An organic radical with 7 nuclei, in a field

An electron spin 1/2 has H = 90 Sᶻ + Σ A S·I (model values, MHz) with 2 × ¹H (I = 1/2, A = 10), 2 × ¹³C (I = 1/2, A = 6) and 3 × ¹H (I = 1/2, A = 4). Bound the lowest energy E at M = Sᶻ + Σ Iᶻ = −2, 0 and 2.

Bounds are rounded outwards (lower ones down, upper ones up), and the pieces' minima and the coefficients in Hψ/ψ are rounded down. Gains and percentages come from the printed bounds.

A star of bonds has no sign problem, so by Perron–Frobenius each group's total spin K is maximal in the lowest state, K = (1, 1, 3/2). Give each a piece A S·K + βSᶻ − μm, with m = Sᶻ + Kᶻ. These sum to H − μM if Σβ = 90 + 2μ, and then E ≥ μM + the sum of their minima. Their lower Breit–Rabi levels are −A/4 − μm − ½√(A²(K+½)² + 2Aβm + β²), or AK/2 ± β/2 − μm in the stretched states m = ±(K+½). With μ = 0, β = (44, 26, 20) gives E ≥ −28.000 − 16.608 − 13.490 = −58.098 at every M.

Barta's bound is E ≥ min Hψ/ψ for any ψ > 0, with the off-diagonal elements made negative. View a group as 2K qubits with n up, and take ψ = Π zⁿ. To the diagonal energy, flip-flops add −Σ|A|z(2K − n)/2 with the electron up, and −Σ|A|n/(2z) with it down.

M = −2. The basis state Sᶻ = −1/2, Kᶻ = (1, −1, −3/2) gives E ≤ −(90 + 10×1 − 6×1 − 4×3/2)/2 = −44. With μ = −4.88 the minima are:
  A = 10, β = 64.24, at m = 1/2: −2.5 + 2.44 − ½√(15² + 642.4 + 64.24²) ≥ −35.395
  A = 6, β = 10.7, at m = −3/2 (stretched): 3 − 5.35 − 7.32 ≥ −9.670
  A = 4, β = 5.3, at m = −2 (stretched): 3 − 2.65 − 9.76 ≥ −9.410
So E ≥ −35.395 − 9.670 − 9.410 + 9.76 = −44.715. With z = (7.25, 1.12, 0.542), Hψ/ψ is at least:
  electron up, Σn = 1: −48.472 + 41.25n₁ + 6.36n₂ + 3.084n₃, least at (0, 0, 1): −45.388
  electron down, Σn = 2: −34 − 5.69n₁ − 5.679n₂ − 5.691n₃, least at (0, 0, 2): −45.382
So E ≥ −45.388 by Barta. Diagonalizing 9 states certifies [−44.70574, −44.70573], with ⟨Kᶻ⟩ ≈ (0.94, −0.96, −1.49).

M = 0. The basis state Sᶻ = −1/2, Kᶻ = (1, 1, −3/2) gives E ≤ −(90 + 10×1 + 6×1 − 4×3/2)/2 = −50. With μ = −2.86 the minima are:
  A = 10, β = 40.28, at m = 1/2: −2.5 + 1.43 − ½√(15² + 402.8 + 40.28²) ≥ −24.789
  A = 6, β = 26.9, at m = −1/2: −1.5 − 1.43 − ½√(9² − 161.4 + 26.9²) ≥ −15.611
  A = 4, β = 17.1, at m = −2 (stretched): 3 − 8.55 − 5.72 ≥ −11.270
So E ≥ −24.789 − 15.611 − 11.270 = −51.67. With z = (5.8, 5.8, 1.3), Hψ/ψ is at least:
  electron up, Σn = 3: −66.6 + 34n₁ + 20.4n₂ + 4.6n₃, least at (0, 0, 3): −52.8
  electron down, Σn = 4: −34 − 5.863n₁ − 3.518n₂ − 3.539n₃, least at (2, 0, 2): −52.804
So E ≥ −52.804 by Barta. Diagonalizing 16 states certifies [−50.76697, −50.76696], with ⟨Kᶻ⟩ ≈ (0.98, 0.95, −1.44).

M = 2. The basis state Sᶻ = −1/2, Kᶻ = (1, 1, 1/2) gives E ≤ −(90 + 10×1 + 6×1 + 4×1/2)/2 = −54. With μ = −1.8 the minima are:
  A = 10, β = 38.4, at m = 1/2: −2.5 + 0.9 − ½√(15² + 384 + 38.4²) ≥ −24.424
  A = 6, β = 23, at m = 1/2: −1.5 + 0.9 − ½√(9² + 138 + 23²) ≥ −14.275
  A = 4, β = 25, at m = 0: −1 − ½√(8² + 25²) ≥ −14.125
So E ≥ −24.424 − 14.275 − 14.125 − 3.6 = −56.424. With z = (10.15, 17.58, 26.87), Hψ/ψ is at least:
  electron up, Σn = 5: −334.2 + 55.75n₁ + 55.74n₂ + 55.74n₃, least at (0, 2, 3): −55.5
  electron down, Σn = 6: −34 − 5.493n₁ − 3.171n₂ − 2.075n₃, least at (2, 2, 2): −55.478
So E ≥ −55.5 by Barta. Diagonalizing 9 states certifies [−54.84441, −54.84440], with ⟨Kᶻ⟩ ≈ (0.99, 0.97, 0.53).

Each bound's distance from the upper end of E's enclosure, relative to that end's gain below the basis state. The last two bounds optimize a log ψ that is quadratic in the n's:
M | gain | pieces | Barta | quadratic, lower | quadratic, upper
−2 | 0.70573 | 1.3% | 96.7% | −44.70574 (<0.01%) | −44.70573 (<0.01%)
0 | 0.76696 | 118% | 266% | −50.783 (2.1%) | −50.76672 (0.031%)
2 | 0.8444 | 187% | 78% | −54.84441 (<0.01%) | −54.84440 (<0.01%)